Anticommutation bounds for the Kitaev model in a field on a 15-site fragment of the kagome lattice

With Pauli matrices X, Y, Z on 15 sites, H is the sum of
2XᵢXⱼ on i–j = 1–3, 2–5, 6–7, 9–11, 13–14
3YᵢYⱼ on i–j = 1–2, 3–4, 5–7, 8–9, 10–11, 12–13, 14–15
ZᵢZⱼ on i–j = 2–3, 5–6, 7–8, 9–10, 11–14, 13–15
−2Zᵢ on every site
Bound its lowest eigenvalue E₀.

Bounds, including those on the stars' eigenvalues, are rounded outwards (lower ones down, upper ones up). Percentages come from the printed bounds.

The 33 terms alone give E₀ ≥ −20×2 − 7×3 − 6×1 = −67. If strings P anticommute in pairs, (Σ cP)² = Σ c². Split H into such groups, and add up their minima:
  2X₁X₃ + 3Y₃Y₄ − 2Z₃ ≥ −√17
  2X₂X₅ + 3Y₁Y₂ − 2Z₂ ≥ −√17
  2X₆X₇ + 3Y₅Y₇ − 2Z₇ ≥ −√17
  2X₉X₁₁ + 3Y₁₀Y₁₁ − 2Z₁₁ ≥ −√17
  2X₁₃X₁₄ + 3Y₁₂Y₁₃ − 2Z₁₃ ≥ −√17
  3Y₈Y₉ − 2Z₈ ≥ −√13
  3Y₁₄Y₁₅ − 2Z₁₅ ≥ −√13
  the 14 terms left, one by one, ≥ −22
So E₀ ≥ −5×√17 − 2×√13 − 6×1 − 8×2 ≥ −49.827.

Halving some terms between two groups does better:
  X₁X₃ + 1.5Y₁Y₂ − 2Z₁ ≥ −√7.25
  X₁X₃ + 1.5Y₃Y₄ − 2Z₃ ≥ −√7.25
  X₂X₅ + 1.5Y₁Y₂ − 2Z₂ ≥ −√7.25
  X₂X₅ + 1.5Y₅Y₇ − 2Z₅ ≥ −√7.25
  X₆X₇ + 1.5Y₅Y₇ − 2Z₇ ≥ −√7.25
  X₆X₇ − 2Z₆ ≥ −√5
  X₉X₁₁ + 1.5Y₈Y₉ − 2Z₉ ≥ −√7.25
  X₉X₁₁ + 1.5Y₁₀Y₁₁ − 2Z₁₁ ≥ −√7.25
  X₁₃X₁₄ + 1.5Y₁₂Y₁₃ − 2Z₁₃ ≥ −√7.25
  X₁₃X₁₄ + 1.5Y₁₄Y₁₅ − 2Z₁₄ ≥ −√7.25
  1.5Y₃Y₄ − 2Z₄ ≥ −2.5
  1.5Y₈Y₉ − 2Z₈ ≥ −2.5
  1.5Y₁₀Y₁₁ − 2Z₁₀ ≥ −2.5
  1.5Y₁₂Y₁₃ − 2Z₁₂ ≥ −2.5
  1.5Y₁₄Y₁₅ − 2Z₁₅ ≥ −2.5
  the 6 terms left, one by one, ≥ −6
So E₀ ≥ −9×√7.25 − √5 − 5×2.5 − 6×1 ≥ −44.970.

Or split H into stars, each with the field on a site and half of each of its bonds. Their lowest eigenvalues are at least −2.693 for {1,6}, −3.083 for {2,3,5,7,9,11,13,14}, −2.5 for {4,12} and −2.916 for {8,10,15}, so E₀ ≥ −43.798.

From above, take a stabilizer state with Z₁ = Z₂ = Z₃ = Z₄ = Z₆ = Z₈ = Z₉ = Z₁₀ = Z₁₁ = Z₁₂ = Z₁₃ = +1 and Y₅Y₇ = Y₁₄Y₁₅ = −1. Then Z₂Z₃ = Z₂·Z₃ = +1 (frustrated) and Z₉Z₁₀ = Z₉·Z₁₀ = +1 (frustrated). The other 18 terms average 0, as each anticommutes with one of these (X₁X₃ with Z₁, X₂X₅ with Z₂, X₆X₇ with Z₆, X₉X₁₁ with Z₉, X₁₃X₁₄ with Z₁₃, Y₁Y₂ with Z₁, Y₃Y₄ with Z₃, Y₈Y₉ with Z₈, …). So E₀ ≤ −2×3 − 11×2 + 2×1 = −26.

A Lanczos vector on 32,768 states certifies E₀ ≤ −35.59379. Relative to that upper bound, the groups are 26% off, the stars 23% and the stabilizer state 27%. A moment bound minimizes ⟨H⟩ requiring only ⟨O†O⟩ ≥ 0, for O in the span of 1 and:
  the 45 single Paulis (186 moments after symmetry): E₀ ≥ −41.721, 17% off
  the 33 terms, knowing only which anticommute (Lovász): E₀ ≥ −43.616, 23% off
  the terms, with their true products (490 moments, 0.1 s): E₀ ≥ −36.317, 2.0% off
  + all strings on a site or bond (2491 moments, 5 s): E₀ ≥ −35.6037, 0.028% off
  + products of touching terms (3414 moments, 12 s): E₀ ≥ −35.5980, 0.012% off

Uncertified means of each type of term:
term | Lovász | last relaxation | a ground state
XX | −0.315 | −0.387 | −0.386
YY | −0.509 | −0.651 | −0.651
ZZ | −0.813 | 0.398 | 0.400
Z | 0.830 | 0.681 | 0.682